A ring of 23 squares around 1/3 of a flux quantum

A B C · D
E F G H I
J K L ○ M
N O P Q R
S T U V W

A flux f = 1/3 threads the hole ○, and the lettered unit squares are field-free, with Neumann walls. Bound the lowest eigenvalue λ₁ of the continuum magnetic Laplacian.

Bounds, including those on the difference between two levels, are rounded outwards (lower ones down, upper ones up). Gaps and that difference come from the printed bounds.

For an upper bound, let ψ have constant modulus, and let its phase change only across the strips from the hole to the outside: H and M of length 1; QV of length 2; JKL of length 3. They add like resistors, to Σ1/length = 17/6, so λ₁ ≤ (2π/3)²/(23×17/6) ≤ 0.0674.

From below, split ψ into its means on the squares and a remainder, which costs at least π². That gives 1/λ₁ ≤ 1/a + 1/π², where a is the lowest level of the squares' graph Laplacian, with the phase 2π/3 on PQ and UV. Less 0.026, that matrix has these Gaussian pivots:

square | neighbours | diagonal | pivot
A | B E | 1.974 | 1.974
B | A C F | 2.974 | 2.467
C | B G | 1.974 | 1.569
D | I | 0.974 | 0.974
E | A F J | 2.974 | 2.337
F | B E G K | 3.974 | 2.786
G | C F H L | 3.974 | 2.695
H | G I | 1.974 | 1.603
I | D H M | 2.974 | 1.323
J | E K N | 2.974 | 2.393
K | F J L O | 3.974 | 2.831
L | G K P | 2.974 | 1.851
M | I R | 1.974 | 1.184
N | J O S | 2.974 | 2.399
O | K N P T | 3.974 | 2.820
P | L O Q U | 3.974 | 2.756
Q | P R V | 2.974 | 2.611
R | M Q W | 2.974 | 1.751
S | N T | 1.974 | 1.410
T | O S U | 2.974 | 1.402
U | P T V | 2.974 | 1.284
V | Q U W | 2.974 | 1.229
W | R V | 1.974 | 0.0018

All 23 are positive, so a > 0.026 and λ₁ ≥ 0.0259. On Crouzeix–Raviart triangles of diameter h:

h | edges | Liu's bound | linear Ritz | gap/Ritz | time
1 | 151 | 0.0287 | 0.0369 | 22% | 20 ms
1/2 | 578 | 0.0307 | 0.0341 | 10% | 30 ms
1/4 | 2260 | 0.0316 | 0.0330 | 4.2% | 60 ms
1/8 | 8936 | 0.03205 | 0.03258 | 1.6% | 0.4 s

Given Liu's bound on a higher level, Lehmann–Goerisch with quartic elements encloses two.

f | graph bound | given | λ₁ | λ₂ | strips' bound
1/10 | 0.00267 | λ₃ ≥ 0.372 | 0.003337 to 0.003338 | 0.2707 to 0.2709 | 6π²/9775 ≤ 0.00606
1/5 | 0.0102 | λ₃ ≥ 0.405 | 0.01290 to 0.01291 | 0.2363 to 0.2364 | 24π²/9775 ≤ 0.0243
3/10 | 0.0217 | λ₃ ≥ 0.436 | 0.02711 to 0.02712 | 0.2019 to 0.2021 | 54π²/9775 ≤ 0.0546
1/3 | 0.0259 | λ₃ ≥ 0.445 | 0.03230 to 0.03231 | 0.1916 to 0.1917 | 8π²/1173 ≤ 0.0674
2/5 | 0.0336 | λ₃ ≥ 0.46 | 0.04198 to 0.04199 | 0.1744 to 0.1745 | 96π²/9775 ≤ 0.0970
9/20 | 0.0379 | λ₃ ≥ 0.467 | 0.04718 to 0.04719 | 0.1660 to 0.1661 | 243π²/19550 ≤ 0.123
1/2 | 0.0394 | λ₃ ≥ 0.47 | 0.04913 to 0.04914 | 0.1630 to 0.1631 | 6π²/391 ≤ 0.152

At f = 1/2 they avoid crossing by 0.113 to 0.114, and the lower quartic state has these probabilities, in percent and uncertified:

6.5 5.9 5.0   · 0.5
6.5 5.8 4.4 1.7 0.3
6.5 5.9 4.8   ○ 0.2
6.5 5.9 4.8 3.2 1.7
6.6 6.0 4.9 3.6 2.8